Is Seidl's plan optimal for five electrons with a softened Coulomb repulsion?

On a continuous line, the unit cells from x = 0 to 11 have constant densities ρ = A 0.7, B 0.65, C 0.45, D 0.2, E 0.2, F 0.35, G 0.6, H 0.7, J 0.6, K 0.35, L 0.2. Pairs at distance d repel with w = 1/√(d² + 4). V is the least mean repulsion of any plan, a joint distribution of the 5 positions with density ρ.

Bounds on V are rounded outwards (lower ones down, upper ones up), and percentages come from the printed numbers. Numbers after “at least” are rounded down, and those after “within” up, as is the constant κ.

With ∫xρ = 25.65 and ∫x²ρ ≈ 183.667, the mean d² of a pair is at most (1/2)(183.667 − 657.923/5) ≈ 26.04, which would need a fixed centre of mass. As w is falling and convex in d², V ≥ 1.824.

The running totals of ρ are 0.7, 1.35, 1.8, 2, 2.2, 2.55, 3.15, 3.85, 4.45, 4.8, 5. Seidl's plan puts particles where they reach t, t + 1, t + 2, t + 3 and t + 4, for t uniform in (0, 1), moving linearly through
t | positions | repulsion, at the unrounded positions
0 | 0, 1.46, 4, 6.75, 8.25 | 2.422
0.15 | 0.21, 1.69, 4.75, 7, 8.5 | 2.421
0.2 | 0.29, 1.77, 5, 7.07, 8.58 | 2.426
0.35 | 0.5, 2, 5.43, 7.29, 8.83 | 2.430
0.45 | 0.64, 2.22, 5.71, 7.43, 9 | 2.436
0.55 | 0.79, 2.44, 6, 7.57, 9.29 | 2.420
0.7 | 1, 2.78, 6.25, 7.79, 9.71 | 2.385
0.8 | 1.15, 3, 6.42, 7.93, 10 | 2.365
0.85 | 1.23, 3.25, 6.5, 8, 10.25 | 2.340
1 | 1.46, 4, 6.75, 8.25, 11 | 2.282
Integrating over t gives V ≤ 2.3961. The plan would be optimal if w were convex in d, but w is concave below d ≈ 1.41. The tangent at d = 2.55 stays under w down to 0, and using it on that stretch makes w convex and gives V ≥ 2.3708. The two differ because neighbours come within 1.47.

A plan on cell centres becomes a continuous one, with the same distances, when all particles slide together across their cells. This one gives V ≤ 2.425:
probability | cells | d | repulsion, rounded
0.15 | ABEGJ | 1, 4, 6, 8, 3, 5, 7, 2, 4, 2 | 2.481
0.05 | ABEHJ | 1, 4, 7, 8, 3, 6, 7, 3, 4, 1 | 2.450
0.1 | ACFHJ | 2, 5, 7, 8, 3, 5, 6, 2, 3, 1 | 2.497
0.1 | ACFHK | 2, 5, 7, 9, 3, 5, 7, 2, 4, 2 | 2.316
0.25 | ACGHK | 2, 6, 7, 9, 4, 5, 7, 1, 3, 2 | 2.382
0.05 | ADGHL | 3, 6, 7, 10, 3, 4, 7, 1, 4, 3 | 2.257
0.15 | BBFHJ | 0, 4, 6, 7, 4, 6, 7, 2, 3, 1 | 2.616
0.15 | BDGJL | 2, 5, 7, 9, 3, 5, 7, 2, 4, 2 | 2.316

For a lower bound, take any plan and round each coordinate up or down at random, independently and without bias, to a mesh of spacing h. That adds a variance of h²/6 on average, so if w″ ≤ κ the repulsion rises by at most κh²/6 for each pair, or 5κh²/3 in all. Here w″ peaks at d² = 6, and κ = 0.0253 suffices. Whatever the plan, each cell's weight goes equally to its ends, giving node occupations m. So for any potential u on the nodes, the rounded plan costs at least the mesh bound, Σmu + min(repulsion − Σu), minimized over all their configurations. For h = 1, with an optimal u rounded:
x = 0, 1, 2, 3, 4, 5, 6, 7, 8, 9, 10, 11: m = 0.35, 0.675, 0.55, 0.325, 0.2, 0.275, 0.475, 0.65, 0.65, 0.475, 0.275, 0.1; u = 0.182, 0.336, 0.377, 0.387, 0.419, 0.419, 0.485, 0.536, 0.487, 0.323, 0.142, 0
Rounded down, Σmu is 1.9104 and the minimum is 0.4780, with particles at 0, 2, 5, 8 and 8.

Finer meshes, with upper bounds from sliding plans across cells of side h (the best of which stands for V in gap/V), give
h | nodes | mesh bound | 5κh²/3, rounded up | V ≥ | V ≤ | gap/V | time
1 | 12 | 2.388 | 0.043 | 2.345 | 2.425 | 3.3% | 0.03 s
1/2 | 23 | 2.3938 | 0.0106 | 2.3832 | 2.4021 | 0.79% | 0.1 s
1/4 | 45 | 2.3955 | 0.0027 | 2.3928 | 2.3967 | 0.16% | 3 s

The best of these bounds are 2.3928 ≤ V ≤ 2.3961, so Seidl's plan is within 0.14%, but not proved optimal. Changing the range in w = 1/√(d² + s), and taking the better of the mesh h = 1/4 and the bounds from Seidl's plan:
s | V ≥ | V ≤ | Seidl's plan | which is
0.25 | 3.0560 | 3.0561 | 3.0561 | optimal, as the tangent at d = 0.64 leaves w unchanged at all its distances
1 | 2.8564 | 2.8565 | 2.8565 | optimal, as the tangent at d = 1.28 leaves w unchanged at all its distances
9 | 2.01379 | 2.01560 | 2.02008 | too high by at least 0.22%
36 | 1.33354 | 1.33393 | 1.33933 | too high by at least 0.40%